Quantum free energy of a crystal with the zincblende structure at T = 1/8

An infinite crystal has lattice vectors (0, 2, 2), (2, 0, 2) and (2, 2, 0), with A of mass 1 at (0, 0, 0) and B of mass 3 at (1, 1, 1). Each pair along a unit vector n has energy ½κ(n·(u − u′))² in its displacements, with κ = 1 at distance √3 and κ = 1 at distance 2√2. With ħ and Boltzmann's constant 1, bound W, the excess of the quantum over the classical free energy per mode.

Bounds are rounded outwards (lower ones down, upper ones up), and the gaps between them come from the printed numbers.

W is the mean of g = T ln(sinh y/y), y = 4√x, over the eigenvalues x = ω² of D, the matrix of force constants with each row divided by the mass of its site. As a sum of T ln(1 + x/ν²) over Matsubara frequencies ν, g(x) has derivatives of alternating sign. Since (a − b)² ≤ 2a² + 2b² for each spring, x is at most twice the highest ω² of one atom with the rest clamped, so x ≤ 32/3.

Site A has four springs of 1 to mass 3 and twelve springs of 1 to mass 1, so its own block of D has eigenvalues 16/3, 16/3, 16/3 and it adds to tr D² 3×(16/3)² + 4×1/3 + 12×1 = 296/3.
Site B has twelve springs of 1 to mass 3 and four springs of 1 to mass 1, so its own block of D has eigenvalues 16/9, 16/9, 16/9 and it adds to tr D² 3×(16/9)² + 12×1/9 + 4×1/3 = 328/27.

For k = 0, 1, …, the moments mₖ = ⟨xᵏ⟩ begin 1, 32/9, 1496/81, 85316/729, 5406875/6561, then about 6164.86. The means of (32/3 − x)xᵏ begin 64/9, 1576/81, 58300/729, 2783461/6561, then about 2625.47. These means, and the rules and series below, use the unrounded moments.

A Gauss, Radau or Lobatto rule replaces the spectrum by a few weighted nodes with the same moments up to order K, fixing none, one or both ends of x's range as nodes. The others are the roots of a polynomial that is orthogonal under the weight which vanishes at those ends. The rule integrates a Hermite interpolant of g, whose remainder has one sign, so rules with a node at 0 give lower bounds and the others upper bounds.
K = 1: Lobatto gives (2/3) g(0) + (1/3) g(32/3), so W ≥ 0.408.
   Gauss gives g(32/9), so W ≤ 0.604.
K = 2: Radau gives (59/187) g(0) + (128/187) g(187/36), so W ≥ 0.531.
   Radau gives (512/571) g(197/72) + (59/571) g(32/3) ≈ 0.452 + 0.127, so W ≤ 0.579.
K = 3: Lobatto gives 0.2229 g(0) + 0.7220 g(4.110) + 0.05512 g(32/3) ≈ 0 + 0.4804 + 0.0675, so W ≥ 0.547.
   Gauss, from the roots of 3186x² − 28083x + 41008, gives 0.6664 g(1.847) + 0.3336 g(6.967) ≈ 0.2541 + 0.3131, so W ≤ 0.568.
K = 4: Radau, from the roots of 553608x² − 5673408x + 11248127, gives 0.11563 g(0) + 0.64244 g(2.687) + 0.24193 g(7.561) ≈ 0 + 0.3199 + 0.2391, so W ≥ 0.5590.
   Radau, from the roots of 1403352x² − 10782588x + 13720063, gives 0.58703 g(1.6096) + 0.39069 g(6.0738) + 0.02228 g(32/3) ≈ 0.20233 + 0.33583 + 0.02730, so W ≤ 0.5655.

Gaps are relative to the last row's midpoint, W ≈ 0.563, and some odd K are skipped.
K | W ≥ | W ≤ | gap/W
5 | 0.5608 | 0.5641 | 0.59%
6 | 0.5626 | 0.5639 | 0.23%
7 | 0.56293 | 0.56356 | 0.11%
8 | 0.56322 | 0.56350 | 0.050%
10 | 0.563360 | 0.563432 | 0.013%
12 | 0.563389 | 0.563411 | 0.0039%
These rules and 12 exact moments took 0.8 s. The Wigner–Kirkwood series begins with about 1.185 − 3.283 + 21.14 − 178.6 ≈ −159.6, with growing terms. Over a range of T, K = 8 gives:
T | W ≥ | W ≤
1/2 | 0.258751 | 0.258752
1/4 | 0.412568 | 0.412578
1/8 | 0.56322 | 0.56350
1/16 | 0.6803 | 0.6815
1/32 | 0.7600 | 0.7621

The derivatives of √x alternate too, so the K = 12 rules put the zero-point energy per mode at 0.8845 ≤ ⟨ω⟩/2 ≤ 0.8857.